Traces of powers of H for an Ising–XXZ model on a triangle

Each site has a spin ½ with Pauli matrices X, Y, Z, and a string is a product of these. From symmetries and four moments of the spectrum, bound the lowest eigenvalue E₀ of
  (a) H = Z₁Z₂ + Z₁Z₃ + Z₂Z₃ + X₂X₃ + Y₂Y₃
  (b) H = −Z₁Z₂ − Z₁Z₃ − Z₂Z₃ + 3X₁X₂ + 3Y₁Y₂
  (c) H = −3Z₁Z₂ − 3Z₁Z₃ − 2Z₂Z₃ + 4X₁X₃ + 4Y₁Y₃

Bounds are rounded outwards (lower ones down, upper ones up). Percentages come from the rounded numbers as printed.

(a) Let τ be the trace divided by 8, which picks out the constant term. Then τ(H) = 0 and τ(H²) = 1 + 1 + 1 + 1 + 1 = 5. The commuting pairs give
  2(Z₁Z₂)(Z₁Z₃) = 2Z₂Z₃
  2(Z₁Z₂)(Z₂Z₃) = 2Z₁Z₃
  2(Z₁Z₃)(Z₂Z₃) = 2Z₁Z₂
  2(Z₂Z₃)(X₂X₃) = −2Y₂Y₃
  2(Z₂Z₃)(Y₂Y₃) = −2X₂X₃
  2(X₂X₃)(Y₂Y₃) = −2Z₂Z₃
so H² = 5 + 2Z₁Z₃ + 2Z₁Z₂ − 2Y₂Y₃ − 2X₂X₃. Pairing equal strings, τ(H³) = 2 + 2 − 2 − 2 = 0 and τ(H⁴) = 5² + 2² + 2² + 2² + 2² = 41.

By Samuelson's inequality, a value taken by a fraction w of a list is within √(variance·(1/w − 1)) of its mean. With w = 1/8, E₀ ≥ −√(5·7) = −√35 ≥ −5.9161. But Z₁ and X₁X₂X₃ commute with H and anticommute with each other, so every level is at least double. Then w = 1/4 and E₀ ≥ −√15 ≥ −3.8730.

The same inequality holds for the spectrum of (H − 1)². For (H − a)², the mean is τ(H²) + a² and the variance is τ(H⁴) − τ(H²)² − 4aτ(H³) + 4a²τ(H²). Here the mean is 5 + 1 = 6 and the variance is 41 − 25 + 20 = 36. So (E₀ − 1)² ≤ 6 + √(36·3) = 6 + 6√3, and E₀ ≥ −3.0488.

The best mixed state proportional to (H − b)² has as its energy the lower root of τ(H²)x² − τ(H³)x − τ(H²)². From 5x² − 25 = 0, E₀ ≤ −√5 ≤ −2.2360. To do better, take the uniform mixture with X₂X₃ = Y₂Y₃ = −1. Only products of the fixed strings have nonzero means, so ⟨Z₁Z₂⟩ = ⟨Z₁Z₃⟩ = 0, ⟨Z₂Z₃⟩ = −1. This gives ⟨H⟩ = −1 − 1 − 1 = −3.

Hence −3.0488 ≤ E₀ ≤ −3, a gap of 1.6% of the trial energy's depth below the spectrum's mean (at 0). Numerically (uncertified) E₀ ≈ −3.0000, so the lower bound has all of the slack.

(b) Here τ(H²) = 1 + 1 + 1 + 9 + 9 = 21. The commuting pairs give
  2(−Z₁Z₂)(−Z₁Z₃) = 2Z₂Z₃
  2(−Z₁Z₂)(−Z₂Z₃) = 2Z₁Z₃
  2(−Z₁Z₂)(3X₁X₂) = 6Y₁Y₂
  2(−Z₁Z₂)(3Y₁Y₂) = 6X₁X₂
  2(−Z₁Z₃)(−Z₂Z₃) = 2Z₁Z₂
  2(3X₁X₂)(3Y₁Y₂) = −18Z₁Z₂
so H² = 21 + 2Z₂Z₃ + 2Z₁Z₃ + 6Y₁Y₂ + 6X₁X₂ − 16Z₁Z₂. Pairing equal strings, τ(H³) = 16 − 2 − 2 + 3·6 + 3·6 = 48 and τ(H⁴) = 21² + 2² + 2² + 6² + 6² + 16² = 777.

With w = 1/8, E₀ ≥ −√(21·7) = −7√3 ≥ −12.1244. But Z₃ and X₁X₂X₃ commute with H and anticommute with each other, so every level is at least double. Then w = 1/4 and E₀ ≥ −3√7 ≥ −7.9373.

The same inequality holds for the spectrum of (H − 5/2)². Here the mean is 21 + 25/4 = 109/4 and the variance is 777 − 441 − 480 + 525 = 381. So (E₀ − 5/2)² ≤ 109/4 + √(381·3) = 109/4 + 3√127, and E₀ ≥ −5.314.

From 21x² − 48x − 441 = 0, E₀ ≤ −3.5800. To do better, take the uniform mixture with X₁X₂ = Y₁Y₂ = −1. Then ⟨Z₁Z₂⟩ = −1, ⟨Z₁Z₃⟩ = ⟨Z₂Z₃⟩ = 0. This gives ⟨H⟩ = 1 + 3·(−1) + 3·(−1) = −5.

Hence −5.314 ≤ E₀ ≤ −5, a gap of 6.3% of the trial energy's depth below the spectrum's mean (at 0). Numerically E₀ ≈ −5.0000, so the lower bound has all of the slack.

(c) Here τ(H²) = 9 + 9 + 4 + 16 + 16 = 54. The commuting pairs give
  2(−3Z₁Z₂)(−3Z₁Z₃) = 18Z₂Z₃
  2(−3Z₁Z₂)(−2Z₂Z₃) = 12Z₁Z₃
  2(−3Z₁Z₃)(−2Z₂Z₃) = 12Z₁Z₂
  2(−3Z₁Z₃)(4X₁X₃) = 24Y₁Y₃
  2(−3Z₁Z₃)(4Y₁Y₃) = 24X₁X₃
  2(4X₁X₃)(4Y₁Y₃) = −32Z₁Z₃
so H² = 54 + 18Z₂Z₃ − 20Z₁Z₃ + 12Z₁Z₂ + 24Y₁Y₃ + 24X₁X₃. Pairing equal strings, τ(H³) = −3·12 − 3·(−20) − 2·18 + 4·24 + 4·24 = 180 and τ(H⁴) = 54² + 18² + 20² + 12² + 24² + 24² = 4936.

With w = 1/8, E₀ ≥ −√(54·7) = −3√42 ≥ −19.4423. But Z₂ and X₁X₂X₃ commute with H and anticommute with each other, so every level is at least double. Then w = 1/4 and E₀ ≥ −9√2 ≥ −12.7280.

The same inequality holds for the spectrum of (H − 4)². Here the mean is 54 + 16 = 70 and the variance is 4936 − 2916 − 2880 + 3456 = 2596. So (E₀ − 4)² ≤ 70 + √(2596·3) = 70 + 2√1947, and E₀ ≥ −8.5798.

From 54x² − 180x − 2916 = 0, E₀ ≤ −5.8684. To do better, take the state (unnormalized, with Z = 1 on ↑):
  |↑↑↑⟩ on sites 1, 2 and 3, with ⟨X₁X₃⟩ = ⟨Y₁Y₃⟩ = 0, ⟨Z₁Z₂⟩ = ⟨Z₁Z₃⟩ = ⟨Z₂Z₃⟩ = 1
This gives ⟨H⟩ = −3 − 3 − 2 = −8.

Hence −8.5798 ≤ E₀ ≤ −8, a gap of 7.2% of the trial energy's depth below the spectrum's mean (at 0). Numerically E₀ ≈ −8.0000, so the lower bound has all of the slack.